Gap of a valence-bond solid of spins 5/2, 2 and 7/2

An infinite chain repeats the sites A, B, C, of spins 5/2, 2, 7/2. H = Σhᵢ has P(9/2) on AB, P(7/2) + P(9/2) + P(11/2) on BC and P(3) + P(4) + P(5) + P(6) on CA, where P(J) projects two neighbours on total spin J. Bound the bulk gap Δ.

All bounds are rounded outwards (lower ones down, upper ones up). The percentage width comes from the printed bounds, as does the percentage after “at least”, which is rounded down.

The ground state Ω has n = 1, 3, 4 spin-½ singlets on AB, BC, CA, which caps J at 7/2, 5/2, 2, and is unique by the AKLT argument. With x = Sᵢ·Sᵢ₊₁:
AB: J = 1/2, 3/2, 5/2, 7/2, 9/2 has x = −7, −11/2, −3, 1/2, 5, so h = (x + 7)(2x + 11)(x + 3)(2x − 1)/18144
BC: J = 3/2, 5/2, 7/2, 9/2, 11/2 has x = −9, −13/2, −3, 3/2, 7, so h = (x + 9)(2x + 13)(2x² − 21x + 63)/6048
CA: J = 1, 2, 3, 4, 5, 6 has x = −45/4, −37/4, −25/4, −9/4, 11/4, 35/4, so h = −(4x + 45)(4x + 37)(128x³ − 1424x² + 3488x − 12285)/29030400

Upper bounds. The single mode ΣuᵢSᵢᶻΩ is orthogonal to Ω. Sᵢᶻ raises a bond's total spin J by at most 1, so the bond costs K|uᵢ − uᵢ₊₁|², with K the product of the top J's probability, the mean squared matrix element and the first penalty. Correlations are ⟨SᵢᶻSⱼᶻ⟩ = (Sᵢ+1)(Sⱼ+1)/3 times −n/(n+2) for each bond between.
bond | J: probability | squared element | K | −n/(n+2)
AB | 1/2: 4/25, 3/2: 7/25, 5/2: 8/25, 7/2: 6/25 | 7/2 → 9/2: 25/54 | 1/9 | −1/3
BC | 3/2: 16/25, 5/2: 9/25 | 5/2 → 7/2: 25/21 | 3/7 | −3/5
CA | 1: 5/8, 2: 3/8 | 2 → 3: 16/9 | 2/3 | −2/3
For uᵢ = (−1)ⁱ a cell has energy 304/63 and squared norm 512/13, so Δ ≤ 247/2016. Multiplying uᵢ by 4, 5, 1 on A, B, C changes these to 863/21 and 18217/52, so Δ ≤ 0.118. Optimizing a plane wave that alters Ω's matrix-product tensors on 1, 2 sites (27, 136 parameters, 0.07 s) gives Δ ≤ 0.118, 0.0888 at a phase per cell of π. On 1 site, waves with Sᶻ = 0, 1, 2 give 0.118, 0.118, 0.386.

On three sites the penalized spins of the two bonds overlap by 6j symbols. The lowest sectors of h₁ + h₂ with several states in which both bonds can be penalized:
sites | total spin | bond spins | overlaps | least nonzero level
ABC | 2 | 9/2 × 7/2,9/2 | [[√110/42,1/21]] | (E − 1)(294E² − 588E + 275) = 0, E = (42 − √114)/42
ABC | 3 | 9/2 × 7/2,9/2,11/2 | [[2√22/21,10√11/231,√77/462]] | (E − 1)²(1764E² − 3528E + 1375) = 0, E = (42 − √389)/42
ABC | 4 | 9/2 × 7/2,9/2,11/2 | [[2√390/63,10√429/693,√165/198]] | (E − 1)²(5292E² − 10584E + 2717) = 0, E = 0.3024
ABC | 5 | 9/2 × 7/2,9/2,11/2 | [[√910/42,5√11/33,√110/66]] | (E − 1)²(63E² − 126E + 13) = 0, E = (21 − 5√14)/21
BCA | 1 | 7/2 × 3 | [[2√21/21]] | 21E² − 42E + 17 = 0, E = (21 − 2√21)/21
BCA | 2 | 7/2,9/2 × 3,4 | [[√210/21,√66/21], [√231/42,√15/42]] | 686E⁴ − 2744E³ + 3591E² − 1694E + 165 = 0, E = 0.1296
BCA | 3 | 7/2,9/2,11/2 × 3,4,5 | [[√7/14,11√165/210,√110/35], [5√14/28,89√330/4620,4√55/385], [√2/6,√(3/770),1/√13860]] | (E − 2)(57624E⁴ − 230496E³ + 333494E² − 205996E + 45375) = 0, E = 0.5390
BCA | 4 | 7/2,9/2,11/2 × 3,4,5,6 | [[−11√1155/630,47√33/770,31√42/315,2√2145/495], [17√42/252,183√30/1540,29√1155/3465,√78/198], [√2730/90,3√78/110,√3003/990,√30/990]] | (E − 1)(E − 2)²(5292E² − 10584E + 5225) = 0, E = 0.8875
CAB | 1 | 3 × 9/2 | [[√6/18]] | 54E² − 108E + 53 = 0, E = (18 − √6)/18
CAB | 2 | 3,4 × 9/2 | [[√231/42], [√15/42]] | (E − 1)(294E² − 588E + 253) = 0, E = (42 − √246)/42
CAB | 3 | 3,4,5 × 9/2 | [[√154/21], [√30/21], [√5/42]] | (E − 1)²(588E² − 1176E + 341) = 0, E = (42 − √741)/42
CAB | 4 | 3,4,5,6 × 9/2 | [[√2002/63], [√1430/77], [√455/126], [√22/198]] | (E − 1)³(15876E² − 31752E + 3575) = 0, E = 0.1198
Over all sectors, listed or not, the nonzero levels are at least 0.1091 on ABC; 0.1295 on BCA; 0.1197 on CAB. As H² ≥ Σ(hᵢ + hᵢ₊₁)² − Σhᵢ², and h² is at most its largest weight times h, H² ≥ γH holds with γ, set by AB, equal to 0.1197 + 0.1091 − 1, which is not positive.

Lower bounds. Let εₘ be the least nonzero level of m consecutive terms with open ends. Terms more than 1 apart commute, so their products are ≥ 0, and ‖h‖ ≤ 1. Squaring the block and adding its translates, as Knabe did, then gives Δ ≥ (mεₘ − 1)/(m − 1), which no length below makes positive. More flexibly, a semidefinite program makes Σᵢⱼhᵢhⱼ/(m − |i − j|) − γΣhᵢ/m + Y⊗1 − 1⊗Y ≥ 0 on the block, where Y acts on the excited states of m − 1 terms, within each total spin. Over all translates Y cancels and only distant products are missing, so H² ≥ γH and Δ ≥ γ.
m | largest matrix | εₘ ≥ | its total spin and sites | unknowns in Y | γ | seconds
2 | 5 | 0.1091 | 5, ABC | 8 | fails (≈ −0.74) | 0.07
3 | 27 | 0.1089 | 5/2, ABCA | 166 | fails (≈ −0.045) | 0.4
4 | 140 | 0.0935 | 9/2, ABCAB | 4401 | 0.0731 | 23

What mattered at m = 4. Each version of that inequality is limited by a worst block state (uncertified), whose products at distance 0, 1, … add up to about the best γ, in units of its energy. With Y = 0 it has 13, 36, 37, 14% of its energy on successive terms, whereas Y forces equal shares, on average over where the block starts.
version | % of its energy in the leading parts of h | products by distance | γ
Y = 0 | CA(3): 30, BC(7/2): 30, AB(9/2): 28, CA(4): 6, the rest: 6 | 1.000, −1.321, 0.187, 0.003 | none
no products beyond distance 1 | AB(9/2): 30, BC(7/2): 27, CA(3): 26, CA(4): 9, the rest: 8 | 1.000, −1.242 | none
full | CA(3): 32, BC(7/2): 32, AB(9/2): 27, CA(4): 5, the rest: 4 | 1.0000, −1.0901, 0.1579, 0.0054 | 0.0731

So 0.0731 ≤ Δ ≤ 0.0888, a width of 18% of the upper bound. The bound from the best explicit u above is too high by at least 32%.